Lowest energy at 3 flux quanta per cell in a square lattice with plane group p4mm

A spinless charge in the infinite plane has H = (−i∇ − A)² + V, with

V = 0.2 C₁ − 0.3 C₂ + 0.2 C₃
C₁ = cos x + cos y
C₂ = cos x cos y
C₃ = cos 2x cos 2y

Lengths are in units of a/2π and energies of (2πħ/a)²/2m, for a square of side a. Reciprocal vectors G = (h, j) have integer entries, and |G|² = h² + j². The field B = curl A is uniform, and B times the cell's area is 2π × 3. Bound the bottom E₀ of the spectrum.

Bounds are rounded outwards (lower ones down, upper ones up) unless marked ≈, and the factors exp(−X/2) and √(1 − exp(−X)) below are rounded up. Percentages come from the printed numbers.

The cell's area is 4π², so B ≈ 0.4774648, and without V the Landau levels are (2n + 1)B. Term by term V ≥ −(0.2×2 + 0.3×1 + 0.2×1) = −0.9, and subdividing the cell proves V ≥ v = −0.557. Hence E₀ ≥ B + v ≥ −0.080. By the diamagnetic inequality, E₀ is also at least its value with no field, which plane waves put above −0.064. To mix the two, let K = (−i∇ − A)² ≥ B and write H = 0.7K + (0.3K + V). The bracket is at least the bottom of −0.3∇² + V, which plane waves put above −0.217. So E₀ ≥ 0.7B − 0.217 ≥ 0.117, better than either.

Let P project on the lowest Landau level. It turns a wave exp(iG·r) into exp(−X/2) times a unitary, with X = |G|²/2B. These are the waves of V and V²:

wave | G² | sum of coefficients' sizes ≤ | X | exp(−X/2) ≤
C₁ | 1 | 2 | 1.047 | 0.593
C₂ | 2 | 1 | 2.094 | 0.351
C₃ | 8 | 1 | 8.38 | 0.016
C₄ = cos 2x + cos 2y | 4 | 2 | 4.19 | 0.124
C₅ = cos 2x cos y + cos x cos 2y | 5 | 2 | 5.24 | 0.073
C₆ = cos 3x cos y + cos x cos 3y | 10 | 2 | 10.5 | 0.006
C₇ = cos 3x cos 2y + cos 2x cos 3y | 13 | 2 | 13.6 | 0.002
C₈ = cos 4x + cos 4y | 16 | 2 | 16.8 | 0.001
C₉ = cos 3x cos 3y | 18 | 1 | 18.8 | 0.001
C₁₀ = cos 4x cos 4y | 32 | 1 | 33.5 | 0.001

So ‖PVP‖ ≤ 0.4×0.593 + 0.3×0.351 + 0.2×0.016 = 0.3457. Each wave leaks out of the level with amplitude √(1 − exp(−X)), so the squared coupling to higher levels is at most (0.4×0.806 + 0.3×0.937 + 0.2×1)² ≤ 0.646. It's also at most ‖PV²P‖, and
V² = 0.0725 − 0.06 C₁ + 0.05 C₂ + 0.0225 C₃ + 0.0425 C₄ − 0.02 C₅ − 0.03 C₆ + 0.04 C₇ + 0.01 C₈ − 0.03 C₉ + 0.01 C₁₀
makes that at most 0.0725 + 0.12×0.593 + 0.05×0.351 + 0.0225×0.016 + 0.085×0.124 + 0.04×0.073 + 0.06×0.006 + 0.08×0.002 + 0.02×0.001 + 0.03×0.001 + 0.01×0.001 ≤ 0.176. The two blocks of H are at least B − 0.3457 ≥ 0.1317 and 3B + v ≥ 0.8753. The 2×2 matrix with that diagonal and squared coupling 0.176 gives E₀ ≥ −0.058, which is no improvement. From above, the level's Gaussian state damps each wave by exp(−X). Centred at (1, 1)π, where C₁ ≈ −2.00, C₂ ≈ 1.00 and C₃ ≈ 1.00, it gives E₀ ≤ 0.301.

The unitaries for (1, 0) and (0, 1) commute up to exp(±2πi × 1/3), so they reduce to 3×3 clock and shift matrices, times phases exp(iθ₁) and exp(iθ₂). Now let P keep N levels. At each θ, Ritz's method gives an upper bound. Any E < (2N + 1)B + v is a lower one if no eigenvalue falls below it on subtracting [PV²P − (PVP)²]/[(2N + 1)B + v − E] (Schur). The best state's energy is stationary in θ, so a grid of half-spacing δ misses it by at most ½Σ|V(G)|(|h| + |j|)²δ² ≈ 2.40δ², an allowance that the lower bounds include.

N | (2N + 1)B + v | E₀ ≥ | E₀ ≤ | width/(B − E₀) | allowance for θ | time
1 | 0.88 | 0.158 | 0.296 | 57% | 0.00090 | 0.6 s
2 | 1.83 | 0.223 | 0.251 | 12% | 0.00010 | 3.1 s
4 | 3.74 | 0.2335 | 0.2359 | 0.99% | 1.1×10⁻⁵ | 4.5 s
8 | 7.56 | 0.23454 | 0.23529 | 0.31% | 1.1×10⁻⁵ | 7.0 s
20 | 19.02 | 0.234734 | 0.234748 | 0.0058% | 1.1×10⁻⁵ | 20 s

So 0.234734 ≤ E₀ ≤ 0.234748, and the lattice lowers the energy by between 0.242716 and 0.242731. The lowest level's upper bound alone finds 75% of the proved 0.242716. At other fields:

flux quanta | B | E₀ | B − E₀
0 | 0 | [−0.064, −0.063] | [0.063, 0.064]
2 | 0.3183 | [0.125, 0.126] | [0.192, 0.194]
3 | 0.4774648 | [0.234734, 0.234748] | [0.242716, 0.242731]
6 | 0.9549 | [0.591, 0.592] | [0.362, 0.364]